A one-dimensional cluster A₂B₂ with contact forces

The real line holds two bosons A of mass 2 and two bosons B of mass 3. H = Σpᵢ²/2mᵢ + Σgᵢⱼδ(xᵢ − xⱼ) over six pairs (ħ = 1), where g(AA) = −2, g(AB) = −3 and g(BB) = −2. Is A₂B₂ stable, and where is the bottom E of its spectrum?

Decimal bounds, including those on the margin of stability, are rounded outwards (lower ones down, upper ones up). Percentages come from the printed bounds.

A pair of reduced mass μ has the cusp exp(−κ|x|), with κ = −μg: κ(AA) = 2 × 1 = 2, κ(AB) = 3 × 6/5 = 18/5 and κ(BB) = 2 × 3/2 = 3. So A₂ is bound at −½ × 2 × 2 = −2, AB is bound at −½ × 18/5 × 3 = −27/5 and B₂ is bound at −½ × 3 × 2 = −3.

Hall–Post: the internal kinetic energy is the sum of the pairs' relative ones with weights (mᵢ + mⱼ)/10, and each weight divides that pair's energy. That gives E ≥ −2/(2/5) − 4 × (27/5)/(1/2) − 3/(3/5) = −266/5 = −53.2000.

Barta: E is at least the least Hψ/ψ of any positive ψ. The product ψ of the six cusps cancels every δ, and decays in each gap at the rate a = Σκ of the pairs spanning it. With vᵢ = −∂ᵢ ln ψ/mᵢ, the four orderings up to reflection have
ordering | a | v | Hψ/ψ = −Σ½mv² | probability
AABB | 46/5, 72/5, 51/5 | −23/5, −13/5, 7/5, 17/5 | −529/25 − 169/25 − 147/50 − 867/50 = −241/5 | 0.2970
ABAB | 46/5, 61/5, 51/5 | −23/5, −1, 1, 17/5 | −529/25 − 3/2 − 1 − 867/50 = −41 | 0.3506
ABBA | 46/5, 61/5, 46/5 | −23/5, −1, 1, 23/5 | −529/25 − 3/2 − 3/2 − 529/25 = −1133/25 | 0.1943
BAAB | 51/5, 61/5, 51/5 | −17/5, −1, 1, 17/5 | −867/50 − 1 − 1 − 867/50 = −917/25 | 0.1581
The least value, in AABB, proves E ≥ −241/5 = −48.2000. The probabilities go as 1/Πa, halved for ABBA and BAAB with no separate mirror image, and averaging with their unrounded values gives E ≤ −43.2949.

The v need not be a gradient. Squaring ∂ᵢ + mᵢvᵢ proves E ≥ −max Σ½mv² whenever the separation speeds of two neighbours, before and after their exchange, add up to at least −2g: 4 for AA, 6 for AB and 4 for BB. The optimum rounds to this, with v reversed and negated in mirror images.
ordering | v | Σ½mv²
AABB | −4.4, −2.4, 1.26, 3.26 | 43.4428
ABAB | −4.54, −1.26, 1.08, 3.58 | 43.384
ABBA | −4.5, −1, 1, 4.5 | 43.5
BAAB | −3.72, −1, 1, 3.72 | 43.5152
In ABAB, for instance, AB has 3.28 + 2.72 = 6 with BAAB, BA has 2.34 + 3.66 = 6 with AABB and AB has 2.5 + 3.5 = 6 with ABBA. Hence E ≥ −43.5152.

For an upper bound, let the rate in a gap depend freely on the two groups that it separates: a = 9 for A–AB₂, 10.4 for B–A₂B, 14 for A₂–B₂ and 12.5 for AB–AB.
ordering | probability, rounded to sum to 1 | v | Σ½mv² | contacts Σga
AABB | 0.3075 | −4.5, −2.5, 1.2, 52/15 | 46.69 | −18 − 42 − 20.8 = −80.8
ABAB | 0.3444 | −4.5, −7/6, 1.05, 52/15 | 41.42 | −27 − 37.5 − 31.2 = −95.7
ABBA | 0.1990 | −4.5, −7/6, 7/6, 4.5 | 44.58 | −27 − 25 − 27 = −79
BAAB | 0.1491 | −52/15, −1.05, 1.05, 52/15 | 38.26 | −31.2 − 25 − 31.2 = −87.4
The unrounded entries give E ≤ −43.3591, and sums of 3, 8 and 24 such functions, with identical particles told apart and then symmetrized, give −43.3789, −43.3926 and −43.3955 (0.75 s).

Against E ≤ −43.3955, relative gaps are 23% for Hall–Post, 11% for Barta and 0.11% for the unrounded v, whose bound is −43.4444 (8 ms). Uncertified, the optimum's multipliers (and the trial state) give probability 0.339 (0.344) to ABAB, 0.321 (0.313) to AABB and 0.202 (0.199) to ABBA, the trial state's three likeliest orderings, while ⟨δ⟩ is 4.64 (4.64) for AA, 5.54 (5.52) for AB and 5.57 (5.64) for BB.

The same bound on the fragments gives thresholds of at least −18.3631 for A + AB₂, at least −16.5645 for B + A₂B, −54/5 for AB + AB and −5 for A₂ + B₂. So A₂B₂ is stable, by at least 25.0324, or about 58% of |E|.